Sum-rule bounds on the Van Vleck susceptibility of H₃Se⁺

H₃Se⁺ has three equal bonds from Se, spaced evenly about the z axis at the polar angle ∠HSez, one of them in the yz plane. It has Se–H = 1.49 Å and ∠HSez = 57°. Ĥ is the Coulomb Hamiltonian of 8 electrons (28 more are frozen) in 8 orbitals: 7a₁² 5e⁴ 8a₁² of Hartree–Fock (RHF) in aug-cc-pVDZ, and the 4 virtual combinations spanning their coupled response to a magnetic field along x. Its rounded integrals define a finite-basis problem, not the continuum one. Energies are in Eh, with totals counted from E(RHF) = −2401.253 Eh. The Fock levels are 7a₁ −1.259 (76% on Se), 5e −0.839 (53% on Se), 8a₁ −0.742 (85% on Se), v₁ −0.109, v₂ 0.105, v₃ 0.229 and v₄ 0.768. Percentages are uncertified weights of orbitals on sets of like atoms and, below, of vectors in excitations i → a of the RHF determinant (only the largest are listed).

ψ is the lowest of 924 ¹A′ states (in Cs). An excited state n, at ω above it, has strength s = |⟨n|L_x|ψ⟩|², with the electrons' angular momentum taken about the centre of nuclear charge. Bound ξ_xx = ½Σs/ω in atomic units, from the sums m_k = Σsωᵏ, which are expectation values in ψ, and a sharp floor under ω. Bounds are rounded outwards. Widths are taken from the printed bounds; other table entries, intermediate steps and diagnostics use unrounded values.

L_x takes ψ into 923 excited ¹A′ states, as 42% 5e → v₂, 21% 5e → v₃ and 13% 8a₁ → v₁. The lowest (93% 8a₁ → v₁) has ω ≥ Δ = 0.366. Both ψ and Δ come from an untimed diagonalization, and are then verified. The sums are m₀ = 2.96190, m₁ = 2.28906, m₂ = 2.12424 and m₃ = 2.34496. Putting every ω at Δ gives Unsöld's ξ_xx ≤ ½m₀/Δ = 1.4810/0.366 ≈ 4.05. The mean is a₁ = m₁/m₀ = 0.77283, so by convexity ξ_xx ≥ 1.4810/0.77283 ≈ 1.91. With the variance b₁² = m₂/m₀ − a₁² ≈ 0.11992, the worst case is a 2×2 matrix with elements a₁, b₁ and a* that has one level at Δ. That needs a* = 0.366 + 0.11992/(0.77283 − 0.366) ≈ 0.6608, so ξ_xx ≤ 1.4810/(0.77283 − 0.11992/0.6608) ≈ 2.51. From m₃ the true element is a₂ ≈ 1.207, and 1.4810/(0.77283 − 0.11992/1.207) ≈ 2.19 is a lower bound again. In general the sums through m_2k fix k Lanczos steps, and ξ_xx = ½m₀/(a₁ − b₁²/(a₂ − b₂²/…)). As the derivatives of 1/ω alternate in sign, this is too low when cut off after a_k (Gauss), and too high when closed by the a* that puts a pole at Δ (Radau):
k | a_k | b_k | a* | ξ_xx ≥ | ≤ | width/middle
1 | 0.7728 | 0.3463 | 0.6608 | 1.91 | 2.51 | 27%
2 | 1.207 | 0.5295 | 0.8791 | 2.19 | 2.33 | 6.2%
3 | 1.345 | 0.7262 | 1.499 | 2.268 | 2.303 | 1.5%
4 | 2.014 | 0.8754 | 1.855 | 2.2911 | 2.2995 | 0.37%
5 | 2.534 | 0.9710 | 1.754 | 2.2967 | 2.2988 | 0.091%
6 | 2.576 | 1.099 | 1.834 | 2.29793 | 2.29849 | 0.024%

The 6 steps take 7 ms. At k = 2, Gauss puts the rounded strengths 2.268 at 0.581 and 0.694 at 1.399, and Radau 0.769 at 0.366, 1.922 at 0.807 and 0.271 at 1.686. The uncertified spectrum's main lines are 0.600 at 0.366 (93% 8a₁ → v₁), 0.927 at 0.682 (93% 5e → v₂) and 0.641 at 0.801 (89% 5e → v₃). Radau's pole at Δ gives 45% of its bound, and the real level 36% of ξ_xx. The upper side has 19% of the unrounded slack.

For comparison, coupled Hartree–Fock with all electrons and all of aug-cc-pVDZ gives ξ_xx = 2.40 (uncertified). Adding the diamagnetic term −¼⟨Σ(y² + z²)⟩ = −9.49104 of all electrons to the last row puts the magnetizability along x, in this space and about this origin, in [−7.194, −7.192].

Changing Se–H from 1.49 Å, with new orbitals:
Se–H | Δ | m₀ | a₁ | b₁ | ξ_xx at k = 1 | at k = 6
1.30 Å | 0.408 | 2.605 | 0.8708 | 0.395 | [1.49, 1.97] | [1.79327, 1.79365]
1.70 Å | 0.315 | 3.316 | 0.6753 | 0.296 | [2.45, 3.20] | [2.9504, 2.9516]
2.00 Å | 0.240 | 3.818 | 0.5627 | 0.248 | [3.39, 4.55] | [4.1768, 4.1801]
2.40 Å | 0.149 | 4.579 | 0.4792 | 0.233 | [4.77, 7.49] | [6.635, 6.662]

So ξ_xx rises at each step from 1.30 Å to 2.40 Å.